Which solvable potential comes closest to an attractive power law?

In the continuum in three dimensions, H = −∇² + V(r) (ħ = 1, mass ½), with V(r) = −1/r^(2/3). With n radial nodes, bound the levels (n = 0, ℓ = 0), (n = 1, ℓ = 0), (n = 1, ℓ = 1) and (n = 2, ℓ = 0) by pointwise comparison with solvable potentials. Errors, in brackets, are relative to the binding energy.

Bounds are rounded outwards (lower ones down, upper ones up). Errors and the gap come from the printed numbers.

Let U be V plus the centrifugal term. If U − W ≥ c everywhere, min–max puts each level above c plus W's level, and U − W ≤ c puts it below. Each c is proved in interval arithmetic, for rounded parameters. Only some of the forms tried are listed. On each side the last is the best, leaving aside any that barely improves on a simpler one. Errors are measured from the middle of the node count's interval.

For n = 0, ℓ = 0, U = −1/r^(2/3), and a validated node count gives −0.35539 < E < −0.35538.
- The Coulomb form, W = s(s − 1)/r² − b/r, has the level −b²/(2n + 2s)². With s = 1 and b = 0.879: W = −0.879/r and U − W ≥ −0.1918, tightest at r ≈ 2.3. Adding −(0.879/2)² ≈ −0.1932 gives E ≥ −0.385 (8.3%).
- From below, the search found no gain from moving s away from 1 in the Coulomb form.
- Kratzer, with s = 1.49 and b = 1.62: W = 0.7301/r² − 1.62/r and U − W ≤ 0, tightest at r ≈ 1.8 and ∞. Adding −(1.62/2.98)² ≈ −0.2955 gives E ≤ −0.295 (17%).
- The trigonometric Rosen–Morse form, W = s(s − 1)α²/sin²(αr) − bα cot(αr), has the level −b²/(2n + 2s)² + α²(n + s)² inside a wall at π/α. With α = 0.19, s = 1.11 and b = 0.909: W = 0.00440781/sin²(0.19r) − 0.17271 cot(0.19r) and U − W ≤ −0.22433, tightest at r ≈ 0.87 and 4.2. Adding 0.2109² − (0.909/2.22)² ≈ −0.12318 gives E ≤ −0.3475 (2.2%).
The gap is 11%. This is how far the two best curves lie from U:
r | 0.71 | 1.6 | 3.1 | 5.3 | 8.1
probability inside r | 2% | 15% | 50% | 85% | 98%
Coulomb, below | 0.1733 | 0.0102 | 0.0050 | 0.0287 | 0.0524
trigonometric Rosen–Morse, above | 0.0033 | 0.0054 | 0.0018 | 0.0016 | 0.0225

For n = 1, ℓ = 0, U = −1/r^(2/3), and a validated node count gives −0.16869 < E < −0.16868.
- Coulomb, with s = 1 and b = 1.24: W = −1.24/r and U − W ≥ −0.0964, tightest at r ≈ 6.4. Adding −(1.24/4)² ≈ −0.0961 gives E ≥ −0.193 (14%).
- Kratzer, with s = 2.27 and b = 2.29: W = 2.8829/r² − 2.29/r and U − W ≤ 0.0007, tightest at r ≈ 5.0 and ∞. Adding −(2.29/6.54)² ≈ −0.1226 gives E ≤ −0.121 (28%).
- Trigonometric Rosen–Morse, with α = 0.084, s = 1.2 and b = 1.1: W = 0.00169344/sin²(0.084r) − 0.0924 cot(0.084r) and U − W ≤ −0.13486, tightest at r ≈ 12. Adding 0.1848² − (1.1/4.4)² ≈ −0.02835 gives E ≤ −0.1632 (3.3%).

For n = 1, ℓ = 1, U = −1/r^(2/3) + 2/r², and a validated node count gives −0.11797 < E < −0.11796.
- Coulomb, with s = 2 and b = 1.52: W = 2/r² − 1.52/r and U − W ≥ −0.0642, tightest at r ≈ 12. Adding −(1.52/6)² ≈ −0.0642 gives E ≥ −0.129 (9.4%).
- The Pöschl–Teller form, W = α²s(s − 1)/sinh²(αr) − α²b(b + 1) sech²(αr), has the level −α²(b − s − 2n)² if b > s + 2n. With α = 0.092, s = 1.33 and b = 4.57: W = 0.0037148496/sinh²(0.092r) − 0.2154502736 sech²(0.092r) and U − W ≥ −0.11082, tightest at r ≈ 3.6 and 19. Adding −(0.092·1.24)² ≈ −0.01301 gives E ≥ −0.1239 (5.0%).
- Pöschl–Teller, with α = 0.033, s = 2 and b = 13.2: W = 0.002178/sinh²(0.033r) − 0.20412216 sech²(0.033r) and U − W ≤ 0.0014, tightest at r ≈ 18 and ∞. Adding −(0.033·9.2)² ≈ −0.0922 gives E ≤ −0.090 (24%).
- Kratzer, with s = 3.49 and b = 2.82: W = 8.6901/r² − 2.82/r and U − W ≤ 0, tightest at r ≈ 9.5 and ∞. Adding −(2.82/8.98)² ≈ −0.0986 gives E ≤ −0.098 (17%).
- Trigonometric Rosen–Morse, with α = 0.04, s = 2.29 and b = 1.52: W = 0.00472656/sin²(0.04r) − 0.0608 cot(0.04r) and U − W ≤ −0.08085, tightest at r ≈ 20. Adding 0.1316² − (1.52/6.58)² ≈ −0.03604 gives E ≤ −0.1168 (0.99%).

For n = 2, ℓ = 0, U = −1/r^(2/3), and a validated node count gives −0.11039 < E < −0.11038.
- Pöschl–Teller, with α = 0.15, s = 0.63 and b = 4.99: W = −0.00524475/sinh²(0.15r) − 0.67252725 sech²(0.15r) and U − W ≥ −0.1356, tightest at r ≈ 0.78 and 16. Adding −(0.15·0.36)² ≈ −0.0029 gives E ≥ −0.139 (26%).
- Coulomb, with s = 1 and b = 1.52: W = −1.52/r and U − W ≥ −0.0642, tightest at r ≈ 12. Adding −(1.52/6)² ≈ −0.0642 gives E ≥ −0.129 (17%).
- Pöschl–Teller, with α = 0.025, s = 1 and b = 16: W = −0.17 sech²(0.025r) and U − W ≤ 0.0008, tightest at r ≈ 24 and ∞. Adding −(0.025·11)² ≈ −0.0756 gives E ≤ −0.074 (33%).
- Kratzer, with s = 3.18 and b = 2.85: W = 6.9324/r² − 2.85/r and U − W ≤ 0.0003, tightest at r ≈ 9.7 and ∞. Adding −(2.85/10.36)² ≈ −0.0757 gives E ≤ −0.075 (32%).
- Trigonometric Rosen–Morse, with α = 0.049, s = 1.3 and b = 1.26: W = 0.00093639/sin²(0.049r) − 0.06174 cot(0.049r) and U − W ≤ −0.09541, tightest at r ≈ 22. Adding 0.1617² − (1.26/6.6)² ≈ −0.01030 gives E ≤ −0.1057 (4.2%).

By these comparisons, the step from (n = 1, ℓ = 1) up to (n = 2, ℓ = 0) is between −0.013 and 0.019, which leaves their order open.